Stability against breakup of charges (+2, −1, −2, +1) of masses (∞, 10, 5, 1) in a plane

Four point charges move in a continuous plane, with H = Σ pᵢ²/2mᵢ + Σᵢ<ⱼ qᵢqⱼ/rᵢⱼ and ħ = 1. Particles 1 to 4 have charges +2, −1, −2, +1 and masses ∞, 10, 5, 1. E is the bottom of the spectrum. Labels such as 12 name groups of particles. Is there a bound state, and by how much?

All bounds are rounded outwards (lower ones down, upper ones up), with T and the required −V rounded up. Percentages come from the printed numbers and, except the first trial function's, are rounded down.

By the HVZ theorem the continuum starts at the lowest breakup into two fragments. A trial energy proves binding only against lower bounds on those. A fragment with no attraction counts as 0, and a pair with attraction −g/r and ν = 1/mᵢ + 1/mⱼ has −2g²/ν. Triples are bounded below by a verified local energy (Barta) or by their pairs. Upper bounds come from Gaussians or from their own breakups. Rounded outwards:
12: g = 2, ν = 0.1, energy −80
13: g = 4, ν = 0.2, energy −160
24: g = 1, ν = 1.1, energy [−1.819, −1.818]
34: g = 2, ν = 1.2, energy [−6.667, −6.666]
123: [−166.142, −165.100], at least 3.1% below its pair 13
124: [−80.124, −80.000], not shown to be below its pair 12
134: [−160.256, −160.000], not shown to be below its pair 13
234: [−6.679, −6.666], not shown to be below its pair 34

The breakups are:
fragments | their charges | energy
123 + 4 | −1, +1 | [−166.142, −165.100]
13 + 24 | 0, 0 | [−161.819, −161.818]
134 + 2 | +1, −1 | [−160.256, −160.000]
12 + 34 | +1, −1 | [−86.667, −86.666]
124 + 3 | +2, −2 | [−80.124, −80.000]
234 + 1 | −2, +2 | [−6.679, −6.666]
14 + 23 | +3, −3 | 0
The lowest is 123 + 4. If the lowest breakup has oppositely charged fragments, their 1/r tail binds them. So it's enough to get below the breakups whose fragments aren't oppositely charged, which lie at or above −161.819 (13 + 24). The fragments 123 + 4 already do, so the system is bound whatever a trial function gives.

A first trial function is exp(−Σ aᵢⱼrᵢⱼ²), with a₁₂ = 4.2, a₁₃ = 630, a₂₄ = 1.2, a₃₄ = 0.12 and the rest zero. Its kinetic energy is Σaν ≈ (4.2 × 0.1 + 630 × 0.2 + 1.2 × 1.1 + 0.12 × 1.2) ≈ 127.9. Each ⟨1/r⟩ is √(2π/Ω), where Ω is the pair's resistance in a network of conductances aᵢⱼ: Ω₁₂ = 0.2321, Ω₁₃ = 0.001587, Ω₁₄ = 0.9494, Ω₂₃ = 0.2336, Ω₂₄ = 0.7595, Ω₃₄ = 0.9506. The potential energy is −2 × 5.203 − 4 × 62.92 + 2 × 2.573 + 2 × 5.186 − 2.876 − 2 × 2.571 ≈ −254.6. The total, about −126.7, is 24% short of −166.142.

Sums of such Gaussians, with every aᵢⱼ locally optimized as a random search adds terms, under a growing cap on their widths, give in ball arithmetic the upper bounds U. Margins are relative, and rounded down.
Gaussians | U | margin below −166.142 | below −165.100 (no proof) | seconds
1 | −127.0 | −23.6% | −23.1% | 0.07
3 | −159.2 | −4.18% | −3.58% | 0.2
8 | −161.5 | −2.80% | −2.19% | 0.6
20 | −161.800 | −2.62% | −2.00% | 1.2
60 | −167.006 | 0.520% | 1.15% | 2.5
200 | −167.070 | 0.558% | 1.19% | 10

U first passes −166.142 with 60 Gaussians. The system is bound, by at least 0.928. A separate splitting of H into triples gives E ≥ −169.73, so the binding energy is at most 4.63.

In the last trial state (⟨1/r⟩ is rounded so as to raise the energy, and ⟨r⟩ is uncertified):
pairs | qᵢqⱼ | ⟨1/r⟩ | ⟨r⟩ | ⟨r⟩ of the pair alone
12 | −2 | 43.870 | 0.0590 | 0.0250
13 | −4 | 73.368 | 0.0284 | 0.0250
14 | +2 | 3.7548 | 0.512 | –
23 | +2 | 25.485 | 0.0709 | –
24 | −1 | 3.8127 | 0.514 | 0.550
34 | −2 | 3.7962 | 0.513 | 0.300
Its potential energy is thus V ≤ −334.13, and its kinetic energy is found to be T ≤ 277.71/m₂ + 687.03/m₃ + 1.8949/m₄. For other masses the same state, best dilated, gives E ≤ −V²/(4T). That proves binding if it's below each breakup whose fragments don't have opposite charges, since a 1/r tail binds any that do. For example:
change | T | E ≤ | those breakups ≥ | verdict
m₂ × 0.5 | 194.85 | −143.24 | −161.67 (13 + 24) | undecided
m₂ × 0.9 | 170.16 | −164.02 | −161.80 (13 + 24) | bound
m₂ × 1.1 | 164.55 | −169.61 | −161.84 (13 + 24) | bound
m₂ × 2 | 153.19 | −182.19 | −161.91 (13 + 24) | bound
m₃ × 0.5 | 304.48 | −91.66 | −81.82 (13 + 24) | bound
m₃ × 0.9 | 182.34 | −153.06 | −145.82 (13 + 24) | bound
m₃ × 1.1 | 154.59 | −180.54 | −177.82 (13 + 24) | bound
m₃ × 2 | 98.369 | −283.73 | −321.82 (13 + 24) | undecided
m₄ × 0.5 | 168.97 | −165.18 | −160.96 (13 + 24) | bound
m₄ × 0.9 | 167.29 | −166.84 | −161.66 (13 + 24) | bound
m₄ × 1.1 | 166.90 | −167.23 | −161.99 (13 + 24) | bound
m₄ × 2 | 166.13 | −168.00 | −163.34 (13 + 24) | bound
At the original masses it's enough that −V ≥ 333.23 > √(4 × 167.08 × 166.142). The repulsions add up to at most 58.48 and can only raise thresholds, so they could all be 1.5% stronger.